The low levels of an electron and 7 charges in a centred squashed octahedron

Nucleus 1 (charge 6) is at (0,0,0); nuclei 2–5 (charge 0.25) are at height z = 0, 3 from the z axis, at azimuths 0°, 90°, 180° and 270°; nucleus 6 (charge 0.25) is at (0,0,2.4); nucleus 7 (charge 0.25) is at (0,0,−2.4). They are held fixed. An electron in ℝ³, at distances r₁, …, r₇ from them, has H = −½Δ − 6/r₁ − 0.25/r₂ − … − 0.25/r₇ in atomic units. Which levels lie below −2, and in what order?

Bounds are rounded outwards (lower ones down, upper ones up). Gaps come from the printed bounds.

The point group D₄h makes the sites within {2–5} and {6,7} equivalent. Its 10 symmetry sectors are named here by a function that belongs to each, about the centroid, (s) being the invariant one and φ the azimuth; (x,y) and (xz) are 2-fold. The second level of (s) is called 2(s). One s orbital on each of the 7 sites spans 3×(s), (x,y), (z) and (x²−y²), and the 21 p orbitals span 2×(s), 4×(x,y), 3×(z), (xy), 2×(xz), (x²−y²), (z(x²−y²)) and (sin 4φ).

Charge 6 alone has shells at −18, −9/2 and −2, and the others add −0.542 at its site. First-order perturbation theory within each shell is uncertified, and its states, described in brackets, needn't resemble the true ones. Matched to each sector's levels by rank, it puts 1(s) (1s) near −18.54, 1(z) (2p) near −5.047, 2(s) (2s) near −5.042, 1(x,y) (2p) near −5.039, 3(s) (mostly 3d) near −2.574, 2(z) (3p) near −2.541, 1(x²−y²) (3d) near −2.541, 1(xz) (3d) near −2.524, 2(x,y) (3p) near −2.518, 4(s) (mostly 3s) near −2.516 and 1(xy) (3d) near −2.515.

By Birman–Schwinger, the levels below −(2)²/2 are as many as the eigenvalues above 2 of Σ ZᵢPᵢₙ/n, where Zᵢ is site i's charge and Pᵢₙ projects on its shell n of Sturmians (hydrogen orbitals with exponent 2) in the inner product of −½Δ + 2. Past shell N, replacing 1/n by 0 can only lower that count, and by 1/(N+1) only raise it. The larger count is finite once 7.5/(N+1) < 2, from N = 3 on. Interval arithmetic gives these numbers of levels in each sector, and of states in all:
N | (s) | (x,y) | (z) | (xy) | (xz) | (x²−y²) | others | states | time
2 | ≥2 | ≥1 | ≥1 | ≥0 | ≥0 | ≥0 | ≥0 | ≥5 | 10 ms
3 | 4–6 | 2–3 | 2–3 | 1 | 1 | 1–2 | 0 | 14–20 | 40 ms
4 | 4 | 2 | 2 | 1 | 1 | 1 | 0 | 14 | 40 ms
So exactly 14 states, not counting spin, lie below −2.

Moving the exponent from 2 until a count changes encloses each level E.
level | N=4 (0.1 s) | N=8 (0.3 s) | N=14 (2.5 s) | functions | last gap/(−E)
1(s) | [−19.9, −18.0] | [−19.02, −18.03] | [−18.70, −18.33] | 592 | 2%
2(s) | [−5.48, −4.66] | [−5.21, −4.94] | [−5.11, −4.98] | 592 | 3%
3(s) | [−2.78, −2.26] | [−2.617, −2.529] | [−2.587, −2.572] | 592 | 0.6%
4(s) | [−2.74, −2.23] | [−2.579, −2.480] | [−2.552, −2.495] | 592 | 2%
1(x,y) | [−5.46, −4.55] | [−5.12, −4.86] | [−5.054, −5.004] | 952 | 1%
2(x,y) | [−2.75, −2.26] | [−2.58, −2.43] | [−2.535, −2.494] | 952 | 2%
1(z) | [−5.47, −4.58] | [−5.13, −4.87] | [−5.062, −5.013] | 520 | 1%
2(z) | [−2.78, −2.28] | [−2.61, −2.45] | [−2.562, −2.521] | 520 | 2%
1(xy) | [−2.69, −2.20] | [−2.532, −2.458] | [−2.5174, −2.5101] | 444 | 0.3%
1(xz) | [−2.71, −2.19] | [−2.541, −2.470] | [−2.5271, −2.5200] | 819 | 0.3%
1(x²−y²) | [−2.71, −2.19] | [−2.557, −2.489] | [−2.5436, −2.5369] | 500 | 0.3%
Of 47 pairs of levels in different sectors, these columns order 24, 24 and 34. N = 14 proves 1(s) < (2(s), 1(z), 1(x,y), not fully ordered) < 3(s) < (2(z), 4(s), 1(x²−y²), 2(x,y), 1(xz), 1(xy), not fully ordered).

The counts are also what Lehmann's method needs. If (H−λ)(H+2) is negative on the span of m independent trial functions of a sector, the top m of its counted levels lie above λ. With Ritz's upper bounds, even-tempered s, p, d and f Gaussians of that symmetry give
1(s) in [−18.54226, −18.54164], 2(s) in [−5.04228, −5.04166], 3(s) in [−2.57945, −2.57859] and 4(s) in [−2.5214, −2.5199] (180 functions, 15 s);
1(x,y) in [−5.03904, −5.03868] and 2(x,y) in [−2.5225, −2.5211] (162 functions, 31 s);
1(z) in [−5.04783, −5.04752] and 2(z) in [−2.5489, −2.5476] (113 functions, 12 s);
1(xy) in [−2.5175, −2.5157] (54 functions, 16 s);
1(xz) in [−2.5271, −2.5254] (86 functions, 40 s);
1(x²−y²) in [−2.5431, −2.5420] (97 functions, 16 s).
Taking the better of each pair of bounds, 1(s) < 1(z) < 2(s) < 1(x,y) < 3(s) < 2(z) < 1(x²−y²) < 1(xz) < (2(x,y), 4(s), overlapping) < 1(xy).

The first excitation, to 1(z), costs between 13.4 and 13.5. Among the pairs of levels in different sectors that the first-order estimate orders, these bounds confirm 45 and reverse none.

With all lengths times 0.5, N = 14 gives 1(s) in [−19.14, −18.99], 1(z) in [−5.6012, −5.5921], 2(s) in [−5.586, −5.520], 1(x,y) in [−5.5580, −5.5487], 3(s) in [−2.9722, −2.9709], 2(z) in [−2.767, −2.754], 1(x²−y²) in [−2.96193, −2.96097], 1(xz) in [−2.85333, −2.85244], 2(x,y) in [−2.788, −2.776], 4(s) in [−2.748, −2.698] and 1(xy) in [−2.84943, −2.84854]. So on the way 2(z) crosses 1(x²−y²), 2(z) crosses 1(xz), 2(z) crosses 2(x,y), 2(z) crosses 1(xy), 2(x,y) crosses 1(xy) and 4(s) crosses 1(xy).